Ising model on the A15 lattice, with J₁, J₂, J₃, W and h

The infinite A15 lattice has sites (0,0,0), (2,2,2) of type A and (0,2,−1), (2,−1,0), (2,1,0), (0,2,1), (−1,0,2), (1,0,2) of type B, repeated with periods (4,0,0), (0,4,0) and (0,0,4), with metric R² = x² + y² + z². Each site has a spin σ = ±1, and H = Σ J σᵢσⱼ + Σ W σᵢσⱼσₖ − Σ h σᵢ, counting each pair once, with couplings labelled by symmetry class. W acts on every image of the triangle (2,−1,0), (0,0,0), (2,1,0) (3/2 per site).

class | R² | example | pairs per site
1 | 4 | (2,−1,0) to (2,1,0), B–B | 3/4
2 | 5 | (0,0,0) to (2,1,0), A–B | 3
3 | 6 | (2,1,0) to (0,2,1), B–B | 3

Bound the ground-state energy per site, E₀, for (J₁, J₂, J₃, W, h) = (4, 3, 1, −2, 11), (10, 5, 8, −1, 57) and (20, 13, 6, −9, 22).

With spatial averages M = ⟨σ⟩, C = ⟨σᵢσⱼ⟩ and T = ⟨σᵢσⱼσₖ⟩, the energy per site is E = (3/4)J₁C₁ + 3J₂C₂ + 3J₃C₃ + (3/2)WT − (1/4)hM_A − (3/4)hM_B. An inequality that holds in every state of a small cluster can be averaged over all the cluster's symmetry images. That makes it a linear constraint on these moments in any configuration, periodic or not. Below, a, b, c, … are the values on a cluster's sites, in order, and brackets give the classes of their pairs. Each step adds a constraint that the last optimum violates, and minimizes E again. The steps were picked from a wider search, with the final certificate known.

For (4, 3, 1, −2, 11), E = −(11/4)M_A − (33/4)M_B + 3C₁ + 9C₂ + 3C₃ − 3T. Term by term, E ≥ −29 at the moments (M_A, M_B, C₁, C₂, C₃, T) = (1, 1, −1, −1, −1, 1).
On the pair a (2,1,0), b (0,2,1) [types BB; in class 3], L₁ = ⟨(1−a)(1−b)⟩ = 1 − 2M_B + C₃ ≥ 0. It was −2 at the last optimum; now linear programming gives E ≥ −23 at (1, 1, −1, −1, 1, 1).
On (0,0,0), (2,1,0) [types AB; in class 2], L₂ = ⟨(1−a)(1−b)⟩ = 1 − M_A − M_B + C₂ ≥ 0. It was −2; now E ≥ −18 at (0, 0, −1, −1, −1, 1).
On the triangle a (2,−1,0), b (0,0,0), c (2,1,0) [types BAB; ac in class 1; ab, bc in 2], ⟨(a+b+c)²⟩ = 3 + 2C₁ + 4C₂ ≥ 1, as the sum is odd, so L₃ = 1 + C₁ + 2C₂ ≥ 0. It was −2; now E ≥ −12 at (0, 0, 1, −1, −1, 1).
On (0,0,0), (2,1,0), (0,2,1) [types ABB; ab, ac in 2; bc in 3], (a+b+c)² ≥ 1 gives L₄ = 1 + 2C₂ + C₃ ≥ 0. It was −2; now E ≥ −47/4 at (1, 0, −1, 0, −1, 1).
On (2,1,0), (0,2,1), (1,0,2) [types BBB; all pairs in class 3], (a+b+c)² ≥ 1 gives L₅ = 1 + 3C₃ ≥ 0. It was −2; now E ≥ −35/3 at (1/3, 1/3, −1/3, −1/3, −1/3, 1).
On (2,−1,0), (0,0,0), (2,1,0) [types BAB; ac in 1; ab, bc in 2; abc in T], L₆ = ⟨(1−a)(1−b)(1−c)⟩ = 1 − M_A − 2M_B + C₁ + 2C₂ − T ≥ 0. It was −2; now E ≥ −6 at (−1, 1/3, −1/3, −1/3, −1/3, 1/3).
On the tetrahedron a (2,−1,0), b (2,1,0), c (1,0,2), d (3,0,2) [types BBBB; ab, cd in 1; ac, ad, bc, bd in 3], ⟨(a+b+c+d−1)²⟩ = 5 − 8M_B + 4C₁ + 8C₃ ≥ 1, so L₇ = 1 − 2M_B + C₁ + 2C₃ ≥ 0. It was −2/3, but (−1, 1/3, 1/3, −1/3, −1/3, 1) still reaches −6.
On (2,−1,0), (0,0,0), (2,1,0) [types BAB; ac in class 1; abc in T], ⟨(1−a)(1+b)(1+c) + (1+a)(1+b)(1−c)⟩ = 2 + 2M_A − 2C₁ − 2T, so L₈ = 1 + M_A − C₁ − T ≥ 0. It was −4/3; now E ≥ −47/8 at (−1, 1/2, 0, −1/2, 0, 0).
The certificate is E + 47/8 = (33/32)L₁ + (51/32)L₄ + (93/32)L₆ + (3/16)L₇ + (3/32)L₈ + (1/16)(1 + M_A), in which no term is negative. From above, a search of periodic cells suggests σ = −1 only at (−1,0,−2), (2,2,−2), (2,−1,0), (0,0,0), (4,0,0), (0,4,0), (0,2,1), (2,−2,2), (5,0,2), (−2,2,2), (2,2,2), (0,−2,3), (0,0,4), (2,1,4), with periods (4,4,4), (4,−4,4), (−4,4,4) (32-site cell). Per cell 12 of 24, 72 of 96 and 48 of 96 pairs are antiparallel, which matches the optimum, so E₀ = −47/8.
Relative to the ordering energy (a uniformly random configuration’s energy minus this one’s), 47/8, the gap went 394%, 291%, 206%, 104%, 100%, 99%, 2.1%, 2.1%, 0, and dropping one constraint reopens it to 17% (L₁), 33% (L₄), 98% (L₆), 2.1% (L₇) or 2.1% (L₈). For general couplings the multipliers are (12J₂ + 36W + 15h − 18J₁ − 24J₃)/32 on L₁, (36J₂ + 24J₃ + 12W − 6J₁ − 3h)/32 on L₄, (6J₁ + 12J₂ − 24J₃ − 12W + 3h)/32 on L₆, (6J₁ − 12J₂ + 24J₃ − 12W − 3h)/16 on L₇, (24J₃ − 6J₁ − 12J₂ − 36W − 3h)/32 on L₈ and (6J₁ + 12J₂ − 24J₃ + 12W − h)/16 on (1 + M_A). Varying h alone, the proof holds for 44/5 ≤ h ≤ 12. Above 12 the structure is beaten by σ = −1 on type A and σ = +1 on type B, with moments (−1, 1, 1, −1, 1, −1).

For (10, 5, 8, −1, 57), E = −(57/4)M_A − (171/4)M_B + (15/2)C₁ + 15C₂ + 24C₃ − (3/2)T. With L₁ to L₈, E ≥ −59/2 at (1, 1/3, 1/3, 1/3, −1/3, 1/3).
The certificate is E + 59/2 = (63/8)L₁ + 12L₂ + (11/8)L₅ + (3/2)L₆ + 6L₇ + (3/4)(1 − M_A). Take σ = −1 only where 2x + y + z ≡ 1, 3 mod 8 (16-site cell). Per cell 4 of 12, 16 of 48 and 32 of 48 pairs are antiparallel, which matches the optimum, so E₀ = −59/2.
Relative to the ordering energy, 59/2, dropping one constraint reopens the gap to 22% (L₁), 27% (L₂), 9.3% (L₅), 5.1% (L₆) or 27% (L₇). As C₂ = 1/3 − (1/2)L₁ + L₂ + (1/6)L₅ − (1 − M_A), any configuration within ε of E₀ has 1/3 − (4/3)ε ≤ C₂ ≤ 1/3 + (4/33)ε.

For (20, 13, 6, −9, 22), E = −(11/2)M_A − (33/2)M_B + 15C₁ + 39C₂ + 18C₃ − (27/2)T. With L₁ to L₈, E ≥ −181/6 at (−1/3, −1/3, −1/3, −1/3, −1/3, 1).
On a (2,−1,0), b (0,0,0), c (4,0,0), d (2,1,0), e (1,0,2), f (3,0,2), g (2,2,2) [types BAABBBA], add these lines, whose means follow the arrows:
  b + c + g → 3M_A
  2d + e + f → 4M_B
  ef → C₁
  2(be + cf + dg) + ab + ac + bd + cd + eg + fg → 12C₂
  2(ae + af + de + df) → 8C₃
  −(abd + acd + efg) → −3T
Over 2⁷ states the least sum is −7, so L₉ = 7 + 3M_A + 4M_B + C₁ + 12C₂ + 8C₃ − 3T ≥ 0. It was −16/3; now E ≥ −49/2 at (0, −1/3, −1, 0, −1/3, 2/3).
On a (1,0,−2), b (3,0,−2), c (2,2,−2), d (0,2,−1), e (2,−1,0), f (0,0,0), g (2,1,0), k (2,3,0), l (0,2,1), m (1,0,2), o (3,0,2), p (2,2,2) [types BBABBABBBBBA], add:
  c + p → 2M_A
  2k − 2(a + b + g + m + o) − 4e → −12M_B
  8eg + 4dl + 2(ab + gk + mo) → 18C₁
  4(af + cd + df + ef + fg + fl + fm + lp) + 3(cg + ck + gp + kp) + 2(ac + bc + mp + op) → 52C₂
  4(ad + ae + ag + be + bg + dg + dk + em + eo + gl + gm + go + kl + lm) → 56C₃
  −(cgk + gkp) − 2(abc + mop) → −6T
Over 2¹² states the least sum is −34, so L₁₀ = 17 + M_A − 6M_B + 9C₁ + 26C₂ + 28C₃ − 3T ≥ 0. It was −4/3; now E ≥ −145/6 at (−1/12, −1/3, −1, 1/12, −1/3, 11/12).
On a cluster of 17 sites, optimized weights (not listed), checked on all 2¹⁷ states, give L₁₁ = 21 + 3M_A + 2M_B + 13C₁ + 30C₂ + 28C₃ − 5T ≥ 0. It was −13/3; now E ≥ −371/16 at (−5/8, 1/8, −1/2, −1/4, −1/8, 3/8).
The certificate is E + 371/16 = (7/32)L₃ + (295/32)L₆ + (53/48)L₇ + (95/96)L₉ + (3/64)L₁₀ + (15/64)L₁₁. Take σ = +1 only where x + y − z ≡ 3 mod 4 (8-site cell). Per cell 6 of 6, 12 of 24 and 12 of 24 pairs are antiparallel, and the moments are (−1, 0, −1, 0, 0, 1), so −371/16 ≤ E₀ ≤ −23. The gap, (3/64)·4 = 3/16, comes from L₁₀ = 4. The search did not close it.
Relative to the ordering energy, 23, the gap went 31%, 6.5%, 5.1%, 0.82%, and dropping one constraint widens it to 1.3% (L₃), 75% (L₆), 2.6% (L₇), 7.6% (L₉), 1.3% (L₁₀) or 5.1% (L₁₁).

The searches whose results were kept took 3 s.